Binary alloy on the simple cubic lattice, with V₁, V₂, V₃ and W

The infinite simple cubic lattice consists of the integer points (x, y, z), with metric R² = x² + y² + z². Each site has an occupation n = 0 or 1, and H = Σ V nᵢnⱼ + Σ W nᵢnⱼnₖ, counting each pair once, with couplings labelled by symmetry class. A solute atom has n = 1, and a host atom n = 0. W acts on every image of the right triangle (0,0,0), (1,0,0), (0,1,0) (12 per site).

class | R² | example | pairs per site
1 | 1 | (0,0,0) to (1,0,0) | 3
2 | 2 | (0,0,0) to (1,1,0) | 6
3 | 3 | (0,0,0) to (1,1,1) | 4

Bound the least energy per site E₀ at each concentration θ from 0 to 1, for (V₁, V₂, V₃, W) = (6, 1, 1, 2), (6, 3, 1, 1) and (−8, 3, 3, 2).

With spatial averages θ = ⟨n⟩, P = ⟨nᵢnⱼ⟩ and T = ⟨nᵢnⱼnₖ⟩, the energy per site is E = 3V₁P₁ + 6V₂P₂ + 4V₃P₃ + 12WT. An inequality that holds in every state of a small cluster can be averaged over all the cluster's symmetry images. That makes it a linear constraint on these moments in any configuration, periodic or not. Below, a, b, c, … are the values on a cluster's sites, in order, and brackets give the classes of their pairs. Coexisting domains of two structures attain the chord between their points (θ, E). Kanamori's method proves a chord to be E₀ by writing E minus the chord as a sum of nonnegative terms.

For (6, 1, 1, 2), E = 18P₁ + 6P₂ + 4P₃ + 24T. A search of periodic cells suggests these structures, with moments (θ, P₁, P₂, P₃, T):
I: the pure host; (0, 0, 0, 0, 0); E = 0
II: solute atoms only at (0,0,0), with periods (2,0,0), (0,2,0), (0,0,2) (8-site cell, space group Pm-3m); (1/8, 0, 0, 0, 0); E = 0
III: solute atoms only where 2x + 2y + z ≡ 0 mod 4 (4-site cell, space group I4/mmm); (1/4, 0, 1/12, 0, 0); E = 1/2
IV: solute atoms only at (0,0,0), (1,1,0), (1,0,1), with periods (2,0,0), (0,2,0), (0,0,2) (8-site cell, space group Pm-3m); (3/8, 0, 1/4, 0, 0); E = 3/2
V: solute atoms only where x + y + z ≡ 0 mod 2 (2-site cell, rock-salt order); (1/2, 0, 1/2, 0, 0); E = 3
VI: host atoms only at (0,0,0), (1,1,0), (1,0,1), with periods (2,0,0), (0,2,0), (0,0,2) (8-site cell, space group Pm-3m); (5/8, 1/4, 1/2, 1/4, 1/8); E = 23/2
VII: host atoms only at (0,0,0), with periods (1,1,1), (1,−1,1), (−1,1,1) (4-site cell, space group Im-3m); (3/4, 1/2, 1/2, 3/4, 1/4); E = 21
VIII: host atoms only at (0,0,0), with periods (2,0,0), (0,2,0), (0,0,2) (8-site cell, space group Pm-3m); (7/8, 3/4, 3/4, 3/4, 5/8); E = 36
IX: the pure solute; (1, 1, 1, 1, 1); E = 52

Chord I–II is exact, as E = 18P₁ + 6P₂ + 4P₃ + 24T ≥ 0.
On the cube a (0,0,0), b (1,0,0), c (0,1,0), d (1,1,0), e (0,0,1), f (1,0,1), g (0,1,1), k (1,1,1) [ab, ac, ae, bd, bf, cd, cg, dk, ef, eg, fk, gk in class 1; ad, af, ag, bc, be, bk, ce, ck, df, dg, ek, fg in 2; ak, bg, cf, de in 3], the integer N = a+b+c+d+e+f+g+k has ⟨N⟩ = 8θ and ⟨N²⟩ = 8θ + 24P₁ + 24P₂ + 8P₃, so (N−1)(N−2) ≥ 0 gives L₁ = 1 − 8θ + 12P₁ + 12P₂ + 4P₃ ≥ 0.
Chord II–III is exact, as E − (4θ − 1/2) = (1/2)L₁ + 12P₁ + 2P₃ + 24T ≥ 0.
On the sites of L₁, N = a+b+c+d+e+f+g+k has ⟨N⟩ = 8θ and ⟨N²⟩ = 8θ + 24P₁ + 24P₂ + 8P₃, so (N−2)(N−3) ≥ 0 gives L₂ = 3 − 16θ + 12P₁ + 12P₂ + 4P₃ ≥ 0.
Chord III–IV is exact, as E − (8θ − 3/2) = (1/2)L₂ + 12P₁ + 2P₃ + 24T ≥ 0.
On the square a (0,0,0), b (1,0,0), c (0,1,0), d (1,1,0) [ab, ac, bd, cd in 1; ad, bc in 2], N = a+b+c+d has ⟨N⟩ = 4θ and ⟨N²⟩ = 4θ + 8P₁ + 4P₂, so (N−1)(N−2) ≥ 0 gives L₃ = 1 − 4θ + 4P₁ + 2P₂ ≥ 0.
Chord IV–V is exact, as E − (12θ − 3) = 3L₃ + 6P₁ + 4P₃ + 24T ≥ 0.
On (0,0,0), (1,1,1) [in class 3], L₄ = ⟨(1−a)(1−b)⟩ = 1 − 2θ + P₃ ≥ 0.
On (0,0,0), (1,0,0), (0,1,0) [ab, ac in 1; bc in 2; abc in T], ⟨b(1−a)(1−c) + c(1−a)(1−b)⟩ = 2θ − 2P₁ − 2P₂ + 2T, so L₅ = θ − P₁ − P₂ + T ≥ 0.
On the sites of L₅, L₆ = ⟨(1−a)(1−b)(1−c)⟩ = 1 − 3θ + 2P₁ + P₂ − T ≥ 0.
On the square a (0,0,0), b (1,0,0), c (0,1,0), d (1,1,0), add these lines, whose means follow the arrows:
  a + b + c + d → 4θ
  −2(ab + ac + bd + cd) → −8P₁
  −2(ad + bc) → −4P₂
  3(abc + abd + acd + bcd) → 12T
Over 2⁴ states the least sum is 0, so L₇ = θ − 2P₁ − P₂ + 3T ≥ 0.
Chord V–VI is exact, as E − (68θ − 31) = 4L₄ + 6L₅ + 27L₆ + 15L₇ ≥ 0.
On the sites of L₁, N = a+b+c+d+e+f+g+k has ⟨N⟩ = 8θ and ⟨N²⟩ = 8θ + 24P₁ + 24P₂ + 8P₃, so (N−5)(N−6) ≥ 0 gives L₈ = 15 − 40θ + 12P₁ + 12P₂ + 4P₃ ≥ 0.
Chord VI–VII is exact, as E − (76θ − 36) = 18L₅ + 21L₆ + 9L₇ + L₈ ≥ 0.
On (0,0,0), (1,1,0) [in class 2], L₉ = ⟨(1−a)(1−b)⟩ = 1 − 2θ + P₂ ≥ 0.
On the sites of L₁, N = a+b+c+d+e+f+g+k has ⟨N⟩ = 8θ and ⟨N²⟩ = 8θ + 24P₁ + 24P₂ + 8P₃, so (N−6)(N−7) ≥ 0 gives L₁₀ = 21 − 48θ + 12P₁ + 12P₂ + 4P₃ ≥ 0.
Chord VII–VIII is exact, as E − (120θ − 69) = 54L₅ + 30L₆ + 18L₉ + L₁₀ ≥ 0.
Chord VIII–IX is exact, as E − (128θ − 76) = 4L₄ + 66L₅ + 42L₆ + 30L₉ ≥ 0.

The formation energies E − 52θ are −13/2 (II), −25/2 (III), −18 (IV), −23 (V), −21 (VI), −18 (VII) and −19/2 (VIII). A linear program at fixed θ also bounds E₀, starting from the range that the one-site moment leaves each term alone (Fréchet's inequalities). The table gives its bound at the θ of II, III, IV, V, VI, VII and VIII as larger clusters are admitted, and the worst gap there, relative to the 7 by which V beats a random arrangement with the same θ, which has E = 10.

θ | 1/8 | 1/4 | 3/8 | 1/2 | 5/8 | 3/4 | 7/8 | gap
each term alone (Fréchet) | 0 | 0 | 0 | 0 | 7 | 20 | 36 | 64%
plus L on ≤ 3 sites | 0 | 0 | 3/4 | 3 | 31/4 | 20 | 36 | 54%
plus L on ≤ 4 sites | 0 | 0 | 3/2 | 3 | 23/2 | 20 | 36 | 14%
plus L on ≤ 8 sites | 0 | 1/2 | 3/2 | 3 | 23/2 | 21 | 36 | 0

For (6, 3, 1, 1), E = 18P₁ + 18P₂ + 4P₃ + 12T. The candidates are:
I: θ = 0, E = 0
II: θ = 1/8, E = 0
X: solute atoms only at (0,0,0), with periods (1,1,1), (1,−1,1), (−1,1,1) (4-site cell, space group Im-3m); (1/4, 0, 0, 1/4, 0); E = 1
XI: solute atoms only at (0,0,0), (1,1,0), (0,0,1), with periods (2,0,0), (0,2,0), (0,0,2) (8-site cell, space group P4/mmm); (3/8, 1/12, 1/12, 1/4, 0); E = 4
XII: solute atoms only where y + z ≡ 0 mod 2 (2-site cell, space group P4/mmm); (1/2, 1/6, 1/6, 1/2, 0); E = 8
XIII: host atoms only at (0,0,0), (1,0,0), (0,1,1), with periods (2,0,0), (0,2,0), (0,0,2) (8-site cell, space group P4/mmm); (5/8, 1/3, 1/3, 1/2, 1/8); E = 31/2
VII: θ = 3/4, E = 24
VIII: θ = 7/8, E = 75/2
IX: θ = 1, E = 52

Chord I–II is exact, as E = 18P₁ + 18P₂ + 4P₃ + 12T ≥ 0.
Chord II–X is exact, as E − (8θ − 1) = L₁ + 6P₁ + 6P₂ + 12T ≥ 0.
On the regular tetrahedron a (0,0,0), b (1,1,0), c (1,0,1), d (0,1,1) [all pairs in class 2], N = a+b+c+d has ⟨N⟩ = 4θ and ⟨N²⟩ = 4θ + 12P₂, so (N−1)(N−2) ≥ 0 gives L₁₁ = 1 − 4θ + 6P₂ ≥ 0.
Chord X–XI is exact, as E − (24θ − 5) = L₂ + (3/2)L₃ + (1/2)L₁₁ + 12T ≥ 0.
On the sites of L₁, N = a+b+c+d+e+f+g+k has ⟨N⟩ = 8θ and ⟨N²⟩ = 8θ + 24P₁ + 24P₂ + 8P₃, so (N−3)(N−4) ≥ 0 gives L₁₂ = 3 − 12θ + 6P₁ + 6P₂ + 2P₃ ≥ 0.
Chord XI–XII is exact, as E − (32θ − 8) = (3/2)L₃ + (1/2)L₁₁ + 2L₁₂ + 12T ≥ 0.
On the sites of L₁₁, N = a+b+c+d has ⟨N⟩ = 4θ and ⟨N²⟩ = 4θ + 12P₂, so (N−2)(N−3) ≥ 0 gives L₁₃ = 3 − 8θ + 6P₂ ≥ 0.
On the sites of L₁, N = a+b+c+d+e+f+g+k has ⟨N⟩ = 8θ and ⟨N²⟩ = 8θ + 24P₁ + 24P₂ + 8P₃, so (N−4)(N−5) ≥ 0 gives L₁₄ = 5 − 16θ + 6P₁ + 6P₂ + 2P₃ ≥ 0.
Chord XII–XIII is exact, as E − (60θ − 22) = (21/2)L₆ + (15/2)L₇ + (1/2)L₁₃ + 2L₁₄ ≥ 0.
Chord XIII–VII is exact, as E − (68θ − 27) = (21/2)L₆ + (15/2)L₇ + L₈ + (1/2)L₁₃ ≥ 0.
Chord VII–VIII is exact, as E − (108θ − 57) = 30L₅ + 18L₆ + 18L₉ + L₁₀ ≥ 0.
Chord VIII–IX is exact, as E − (116θ − 64) = 4L₄ + 42L₅ + 30L₆ + 30L₉ ≥ 0.
The formation energies E − 52θ are −13/2 (II), −12 (X), −31/2 (XI), −18 (XII), −17 (XIII), −15 (VII) and −8 (VIII).

For (−8, 3, 3, 2), E = −24P₁ + 18P₂ + 12P₃ + 24T. The candidates are:
I: θ = 0, E = 0
XIV: solute atoms only at (0,0,0), with periods (1,0,0), (0,2,0), (0,0,2) (4-site cell, space group P4/mmm); (1/4, 1/12, 0, 0, 0); E = −2
XV: solute atoms only where z ≡ 0 mod 2 (2-site cell, space group P4/mmm); (1/2, 1/3, 1/6, 0, 1/6); E = −1
XVI: host atoms only at (0,0,0), with periods (1,0,0), (0,2,0), (0,0,2) (4-site cell, space group P4/mmm); (3/4, 7/12, 1/2, 1/2, 5/12); E = 11
VIII: θ = 7/8, E = 39/2
IX: θ = 1, E = 30

On the tetrahedron a (0,0,0), b (1,0,0), c (0,1,0), d (0,0,1) [ab, ac, ad in class 1; abc, abd, acd in T], L₁₅ = ⟨abcd + a(1−b)(1−c)(1−d)⟩ = θ − 3P₁ + 3T ≥ 0.
Chord I–XIV is exact, as E + 8θ = 8L₁₅ + 18P₂ + 12P₃ ≥ 0.
Chord XIV–XV is exact, as E − (4θ − 3) = 3L₁₁ + 8L₁₅ + 12P₃ ≥ 0.
On the octahedron a (0,0,0), b (0,1,0), c (1,1,0), d (0,0,1), e (1,0,1), f (1,1,1), add:
  −(a + b + c + d + e + f) → −6θ
  −(ab + ad + bc + cf + de + ef) → −6P₁
  af + be + cd → 3P₃
  abc + abd + ade + bcf + cef + def → 6T
Over 2⁶ states the least sum is −4, so L₁₆ = 4 − 6θ − 6P₁ + 3P₃ + 6T ≥ 0.
Chord XV–XVI is exact, as E − (48θ − 25) = 3L₁₃ + 4L₁₆ ≥ 0.
On the cube a (0,0,0), b (1,0,0), c (0,1,0), d (1,1,0), e (0,0,1), f (1,0,1), g (0,1,1), k (1,1,1), add:
  3(a + b + c + d + e + f + g + k) → 24θ
  −8(ab + ac + ae + bd + bf + cd + cg + dk + ef + eg + fk + gk) → −96P₁
  −2(ad + af + ag + bc + be + bk + ce + ck + df + dg + ek + fg) → −24P₂
  4(ak + bg + cf + de) → 16P₃
  3(abc + abd + abe + abf + acd + ace + acg + aef + aeg + bcd + bdf + bdk + bef + bfk + cdg + cdk + ceg + cgk + dfk + dgk + efg + efk + egk + fgk) → 72T
Over 2⁸ states the least sum is −12, so L₁₇ = 3 + 6θ − 24P₁ − 6P₂ + 4P₃ + 18T ≥ 0.
Chord XVI–VIII is exact, as E − (68θ − 40) = 4L₄ + 18L₉ + (2/3)L₁₀ + (4/3)L₁₇ ≥ 0.
Chord VIII–IX is exact, as E − (84θ − 54) = 12L₄ + 24L₅ + 42L₉ ≥ 0.
The formation energies E − 30θ are −19/2 (XIV), −16 (XV), −23/2 (XVI) and −27/4 (VIII).

The searches whose results were kept took 2 s.